A waveguide of width 3 with two bulges

x | 0 | 3 | 7 | 8 | 14 | 18 | 20 | 22 | 24 | 30 | 32
ceiling | 3 | 0 | 3 | 3 | 4 | 3 | 1 | 0 | 3 | 3 | −1
floor | 0 | −1 | 0 | 0 | −1 | 0 | −1 | −1 | −1 | −3 | −4

Two hard walls run straight between these heights, and level beyond them. Bound the eigenvalues λₙ of −∇² below the continuum.

Bounds are rounded outwards (lower ones down, upper ones up), and all levels with the potential V are rounded down. Gaps and percentages come from the printed numbers.

The continuum's edge is π²/9 = 1.096623. A cross-section of width w costs at least V = π²/w², so the lowest level of −f″ + Vf is a lower bound. Trial states f(x) times the local transverse ground state instead see W = V + (π²(a² + ab + b²)/3 + (a − b)²/4)/w², where a and b are the floor's and ceiling's slopes. So every level of −f″ + Wf is an upper bound (Born–Huang).

x | w | a, b | Ww²
0 to 3 | 3 to 1 | −1/3, −1 | 40π²/27 + 1/9 = 14.73
3 to 7 | 1 to 3 | 1/4, 3/4 | 61π²/48 + 1/16 = 12.61
7 to 8 | 3 | 0, 0 | π² = 9.870
8 to 14 | 3 to 5 | −1/6, 1/6 | 109π²/108 + 1/36 = 9.989
14 to 18 | 5 to 3 | 1/4, −1/4 | 49π²/48 + 1/16 = 10.14
18 to 20 | 3 to 2 | −1/2, −1 | 19π²/12 + 1/16 = 15.69
20 to 22 | 2 to 1 | 0, −1/2 | 13π²/12 + 1/16 = 10.75
22 to 24 | 1 to 4 | 0, 3/2 | 7π²/4 + 9/16 = 17.83
24 to 30 | 4 to 6 | −1/3, 0 | 28π²/27 + 1/36 = 10.26
30 to 32 | 6 to 3 | −1/2, −2 | 11π²/4 + 9/16 = 27.70

At the energy edge − κ², the solution that decays on the left starts with f′/f = κ. By Sturm, a level lies lower exactly if f has a node or ends with f′/f < −κ. In unit steps, integrate with each step's least V at κ = 0.82, and with its largest W at κ = 0.7. The integration carries unrounded values.

to x | w there | least V | f′/f | largest W | f′/f
1 | 7/3 | 1.097 | 0.820 | 2.706 | 1.394
2 | 5/3 | 1.813 | 1.139 | 5.304 | 2.155
3 | 1 | 3.553 | 1.747 | 14.733 | 3.757
4 | 3/2 | 4.386 | 1.986 | 12.605 | 3.464
5 | 2 | 2.467 | 1.456 | 5.602 | 2.246
6 | 5/2 | 1.579 | 1.113 | 3.151 | 1.618
7 | 3 | 1.097 | 0.870 | 2.017 | 1.222
8 | 3 | 1.097 | 0.829 | 1.097 | 0.800
9 | 10/3 | 0.888 | 0.716 | 1.110 | 0.730
10 | 11/3 | 0.734 | 0.604 | 0.899 | 0.598
11 | 4 | 0.617 | 0.501 | 0.743 | 0.463
12 | 13/3 | 0.526 | 0.403 | 0.624 | 0.329
13 | 14/3 | 0.453 | 0.309 | 0.532 | 0.189
14 | 5 | 0.395 | 0.213 | 0.459 | 0.028
15 | 9/2 | 0.395 | 0.151 | 0.501 | −0.080
16 | 4 | 0.487 | 0.185 | 0.634 | −0.058
17 | 7/2 | 0.617 | 0.312 | 0.828 | 0.157
18 | 3 | 0.806 | 0.510 | 1.126 | 0.531
19 | 5/2 | 1.097 | 0.749 | 2.510 | 1.304
20 | 2 | 1.579 | 1.031 | 3.922 | 1.805
21 | 3/2 | 2.467 | 1.403 | 4.780 | 2.039
22 | 1 | 4.386 | 1.978 | 10.755 | 3.183
23 | 5/2 | 1.579 | 1.151 | 17.834 | 4.2
24 | 4 | 0.617 | 0.640 | 2.853 | 1.571
25 | 13/3 | 0.526 | 0.456 | 0.641 | 0.629
26 | 14/3 | 0.453 | 0.334 | 0.547 | 0.346
27 | 5 | 0.395 | 0.227 | 0.471 | 0.150
28 | 16/3 | 0.347 | 0.120 | 0.411 | −0.052
29 | 17/3 | 0.307 | −0.001 | 0.361 | −0.339
30 | 6 | 0.274 | −0.160 | 0.320 | −1.054
31 | 9/2 | 0.274 | −0.382 | 1.368 | −2.913
32 | 3 | 0.487 | −0.511 | 3.078 | node

The first ends above −0.82 with no node, so no level is below 0.4242. The second has a node, so λ₁ ≤ 0.6067. These and finer steps give these levels, where with V only the first is a bound:

step | levels with V | with W
1 | 0.4347, 0.5571, 0.7340, 0.8617, 1.08794 | 0.6012, 0.6653, 1.0293
1/4 | 0.4619, 0.5877, 0.7876, 0.9106 | 0.5616, 0.6225, 0.9687, 1.0298
1/32 | 0.4711, 0.5977, 0.8058, 0.9261 | 0.5518, 0.6116, 0.9527, 1.0070

Cutting off a lead 1.5 widths down with a Robin wall of coefficient κ leaves a tail that costs at least its threshold minus κ². So λₙ is at least the smaller of that and the cut region's n-th level, which finite elements bound by Lehmann–Goerisch. The same functions, with tails that decay at the rate κ, give upper bounds. Binding is the edge minus the upper bound.

n | κ | lower | upper | binding/edge | gap/binding
1 | 0.7449 | 0.541570 | 0.541571 | 50.6% | 0.00018%
2 | 0.6988 | 0.608088 | 0.608089 | 44.5% | 0.00020%
3 | 0.3866 | 0.947064 | 0.947065 | 13.6% | 0.00067%
4 | 0.3858 | 0.947721 | 0.947724 | 13.6% | 0.0020%

Neumann cuts at x = 0 and 32 leave level 5 at or above 1.282, so exactly four levels lie below the edge. Of the binding energies of the first four, in steps of 1/32, V gives 113%, 102%, 194% and 115%, and W gives 98%, 99%, 96% and 60%.